Local-energy lower bounds in the M = 0⁻ sector of charges −2, −1, +3 with masses 1, 2, 6 in a plane

Particles 1, 2 and 3 have charges −2, −1, +3 and masses 1, 2, 6, and move in a continuous plane, with 1/r potentials. With ħ = 1,
H = p₁²/2 + p₂²/4 + p₃²/12 − 6/r₁ − 3/r₂ + 2/r₁₂,
where r₁ and r₂ are measured from particle 3 and p₃ = −p₁ − p₂.
The M = 0⁻ sector has angular momentum 0 and odd parity under reflection. It has no s orbitals, so its continuum starts at E∞ = −48/7, the 2p energy of the pair (1, 3), whose reduced mass is 6/7. Bound the bottom E₁ of its spectrum from below without knowing any higher level, with gaps relative to the binding energy B = E∞ − E₁.

Bounds and the final range are rounded outwards (lower ends down, upper ends up). Gaps come from the printed numbers.

Barta's inequality. Every function of the sector is A times a function of r₁, r₂, r₁₂, with A = x₁y₂ − y₁x₂. Take φ = N exp(−S) with N = A, which needn't be normalizable. Writing ψ = φf gives ⟨H⟩ = ∫ |φ|² Σᵢ|∇ᵢf|²/(2mᵢ) + ⟨Hφ/φ⟩, so E₁ is at least the infimum of the local energy Hφ/φ = V + Σᵢ(ΔᵢS − |∇ᵢS|² + 2∇ᵢS·∇ᵢN/N)/(2mᵢ), as the kinetic energy annihilates N. The poles of the potential V cancel if S's slope in each distance is exactly that pair's reduced mass times its attraction, divided by ½ (in a plane) plus the order of N's zero where that pair meets, here (6/7) × 6/1.5, 1.5 × 3/1.5 and −(2/3) × 2/1.5. That gives S₀ = (24/7)r₁ + 3r₂ − (8/9)r₁₂ and, with θᵢ the angle at particle i,
Hφ/φ = −1975/189 + (64/21) cos θ₁ + (4/3) cos θ₂ − (12/7) cos θ₃.
This is least on a straight line, since a stationary triangle would need all three cosines' coefficients to share a strict sign. With particle 1, 2 or 3 in the middle it is −2623/189, −1975/189 or −823/189, so E₁ ≥ −2623/189. Dropping the repulsion and p₃² gives −12, which is better. From above, 126 Hylleraas terms give E₁ ≤ −7.4700, which sets the scale B ≈ 0.6129.

Cubic corrections. Take S = S₀ + P/(ℓ² + r₁² + r₂²) with ℓ = 0.7, where the cubic P leaves those slopes unchanged wherever two particles meet. Hφ/φ is concave in P, so the best P solves a convex problem. Its terms were dropped one at a time, always the one least missed on a sample of triangles. The table admits them in the reverse order, and gives the best bound so far:
term added | E₁ ≥ | gap/B
r₂(r₁² − r₁₂²) | −2623/189 | 10
r₁₂² | −11.91 | 7.2
r₁³ | −10.56 | 5.0
r₂³ | −10.39 | 4.8
r₁₂³ | −10.29 | 4.6
[r₁r₂(r₁ + r₂ − r₁₂) + r₁₂(r₁² + r₂²)/2] | −10.17 | 4.4
r₁(r₂² − r₁₂²) | −9.22 | 2.9
r₁² | −8.99 | 2.5
r₂² | −8.82 | 2.2
r₁₂(r₁² − r₂²) | −8.81 | 2.2
With all the terms, ℓ = 0.3 gives −8.99, ℓ = 2 gives −9.06 and ℓ = 6 gives −11.03.

Certificates. Clearing denominators turns Hφ/φ − E into a polynomial of degree 11, and its Bernstein coefficients are checked to be nonnegative on boxes of size and shape that cover all triangles, however large. With P's coefficients rounded, which can cost a little,
P = 0.16r₁₂² − 0.77r₂(r₁² − r₁₂²) proves E₁ ≥ −11.94;
P = 0.45r₁₂² − 0.66r₁³ − 0.51r₂³ − 0.097r₁₂³ − 0.48r₂(r₁² − r₁₂²) proves E₁ ≥ −10.31;
P = 0.719r₁² + 0.631r₂² + 0.164r₁₂² − 1.41r₁³ − 1.17r₂³ − 0.511r₁₂³ − 0.929r₁(r₂² − r₁₂²) − 1.02r₂(r₁² − r₁₂²) + 0.941[r₁r₂(r₁ + r₂ − r₁₂) + r₁₂(r₁² + r₂²)/2] proves E₁ ≥ −8.82. On a few triangles, the local energy of S₀ compares as follows with that for the last P, whose three parts use the unrounded slopes:
r₁, r₂, r₁₂ | Hφ/φ for S₀ | S's three slopes | V | terms linear in S | quadratic term | Hφ/φ
0.2, 0.4, 0.2 | −13.9 | 3.52, 2.91, −0.511 | −27.5 | 32.4 | −13.0 | −8.1
0.2, 1, 0.8 | −13.9 | 3.43, 2.07, 0.0991 | −30.50 | 31.97 | −9.24 | −7.77
0.2, 1, 1.2 | −4.4 | 3.62, 2.29, 0.0138 | −31.3 | 33.9 | −8.1 | −5.5
0.4, 0.2, 0.2 | −10.4 | 3.26, 3.09, −0.522 | −20.0 | 23.5 | −10.4 | −6.9
0.4, 2, 2 | −9.0 | 3.47, 1.72, 0.267 | −15.5 | 16.1 | −8.5 | −7.9
0.8, 1, 0.2 | −13.9 | 2.91, 2.30, −0.547 | −0.5 | 2.8 | −9.0 | −6.7
1, 0.4, 0.8 | −9.2 | 2.23, 3.00, 0.0747 | −11.00 | 11.12 | −6.76 | −6.64
1.2, 1.6, 2 | −7.6 | 2.70, 2.04, 0.355 | −5.9 | 4.8 | −6.6 | −7.7

What holds the cubic bound down at ℓ = 0.7. The dual optimum (uncertified) is a distribution over the triangles where Hφ/φ is least. Each row merges nearby triangles and shows the heaviest:
weight | r₁, r₂, r₁₂
62% | 0.55, 0.80, 1.10
12% | infinitely large, as 1.00 : 1.00 : ≈ 0 (flat)
11% | 0.322, 0.322, ≈ 0 (flat)
7% | infinitely large, as ≈ 0 : 1.00 : 1.00 (flat)
5% | 0.603, ≈ 0, 0.603 (flat)
3% | ≈ 0, 0.932, 0.932 (flat)
< 1% | all others

Higher degrees. Take S = S₀ + P/(ℓ² + r₁² + r₂²)ⁿ, with P of degree 2n + 1 and ℓ from a coarse scan:
n | coefficients | ℓ | E₁ ≥ | gap/B | seconds
1 | 10 | 0.7 | −8.81 | 2.2 | 0.8
2 | 40 | 1 | −7.639 | 0.28 | 8
3 | 98 | 1 | −7.4941 | 0.039 | 30
So −7.4941 ≤ E₁ ≤ −7.4700. The binding energy lies between 0.6128 and 0.6370.